Bounds on the strength of the ¹A₁ → ¹B₂ line of maleimide

Maleimide, C₄H₃NO₂, is the planar ring NH–C(O)–CH–CH–C(O), numbered 1 to 5 in that order, with O6 on C2 and O7 on C5. The ring atoms lie on a circle in the yz plane, with z pointing from its centre to N1 and numbers increasing from +z towards +y, and outside bonds are radial. Its bonds, and their symmetric copies, are N1–C2 = 1.40, C2–C3 = 1.50, C3–C4 = 1.35, C2–O6 = 1.21, N–H = 1.01 and C–H = 1.09 Å. Ĥ is the Coulomb Hamiltonian of 8 π electrons (42 more are frozen) in 7 orbitals: π₁² π₂² π₃² π₄² of Hartree–Fock (RHF) in cc-pVDZ, and the 3 virtual π combinations closest to the STO-3G space. Its rounded integrals define a finite-basis problem, not the continuum one. Energies are in mEh, with totals counted from E(RHF) = −357.433 Eh. The Fock levels are π₁ −644 (30% on N1), π₂ −551 (31% each on O6 and O7), π₃ −433 (54% on N1), π₄ −422 (42% each on C3 and C4), π₅ 111 (21% each on C3 and C4), π₆ 313 (30% each on C2 and C5) and π₇ 340 (28% each on C3 and C4). Percentages are uncertified weights of orbitals on atoms and, below, of vectors in excitations i → a of the RHF determinant (only the largest are listed). The active orbitals are then relaxed to minimize the mean energy of the two states below (CASSCF), and keep their names.

ψ₀ is the lowest of 254 ¹A₁ states and ψ₁ the lowest of 236 ¹B₂ states (in C₂v), ω above it. Bound T = |⟨ψ₁|Σy|ψ₀⟩|, with the sum over electrons, in bohr, and this component's oscillator strength f = ⅔ωT² (ω in Eh), given sharp floors under the next level of each symmetry. The trial pairs φ₀, φ₁ start from the determinant with RHF's occupations and its best combination of single excitations (rank 0/1), and are improved by configuration interaction up to the given excitation ranks. Bounds are rounded outwards. Widths are taken from the printed bounds; other table entries, intermediate steps and diagnostics use unrounded values.

As an exception, the bounds on f come from the printed ones on T and ω. The sines s₀ and s₁ and the margin e are rounded up, and the percentage after “at least” down.

ψ₁ is 67% π₃ → π₅, 14% π₄ → π₅ and 5.7% π₂ π₄ → π₅². The second levels, rounded down and proved by untimed Cholesky factorizations, are β = 227 for ¹A₁ (33% π₂ → π₅) and 223 for ¹B₂ (69% π₄ → π₅). Filling the highest eigenvalues of y in these orbitals, 4.3, 2.25, 1.35 and 0, with 8 electrons gives ‖Σy‖ ≤ 15.8.

A trial state with mean energy E and spread σ is within an angle tan θ ≤ σ/(β − E) of its target; call the resulting sines s₀ and s₁. Let t = |⟨φ₁|Σy|φ₀⟩|, and let Δ_j = √(‖Σy φ_j‖² − t²) be the size of whatever else the operator makes of φ_j. Splitting each ψ along and across its φ, Cauchy–Schwarz puts T within e = s₁Δ₀ + s₀Δ₁ + s₀s₁‖Σy‖ of t cos θ₀ cos θ₁.

At rank 4/5, tan θ₀ ≤ 14.13/(227 + 76.86) and tan θ₁ ≤ 6.502/(223 − 156.91), so s₀ = 0.0465 and s₁ = 0.0980. There t = 0.5954, Δ₀ = 2.62 (50% π₄ → π₅ and 19% π₃ → π₇) and Δ₁ = 2.63 (18% π₃ → π₆ and 13% π₄² → π₅²). So e = 0.0980×2.62 + 0.0465×2.63 + 0.0465×0.0980×15.8 ≈ 0.46, and T lies between 0.9941×0.5954 − e and 0.5954 + e, in [0.14, 1.05]. Temple's corrections σ²/(β − E) are 0.657 and 0.640, which put ω in [233.1, 234.5] about E₁ − E₀ = 233.77.
trial pair | dimensions | ms | t | Δ₀ | Δ₁ | s₀ | s₁ | T | ω | f
rank 0/1 | 1/7 | 0.3 | 0.3091 | 3.16 | 3.01 | no bound, as E > β | – | – | – | –
rank 2/3 | 49/125 | 2 | 0.5468 | 2.69 | 2.67 | 0.280 | 0.807 | [0, 7.1] | [119, 260] | [0, 8.8]
rank 3/4 | 130/202 | 4 | 0.5818 | 2.67 | 2.64 | 0.269 | 0.443 | [0, 4.4] | [214, 254] | [0, 3.3]
rank 4/5 | 218/233 | 8 | 0.5954 | 2.62 | 2.63 | 0.0465 | 0.0980 | [0.14, 1.05] | [233.1, 234.5] | [0, 0.18]
rank 5/6 | 247/236 | 9 | 0.5959 | 2.62 | 2.63 | 0.0412 | <10⁻⁷ | [0.48, 0.71] | [233.77, 234.30] | [0.035, 0.079]

At rank 4/5, 57% of e comes from the upper state's angle alone; the upper state is 66 below its β, and the lower one 304. At rank 5/6, where one trial state is all but exact, T's interval, of first order in the errors, is 39% of its middle wide, while ω's, of second order, is 0.23%. This space has no diffuse or outer correlating orbitals, so the real line can lie far from the model's. The starting pair gives f = 0.0157, at least 55% too low.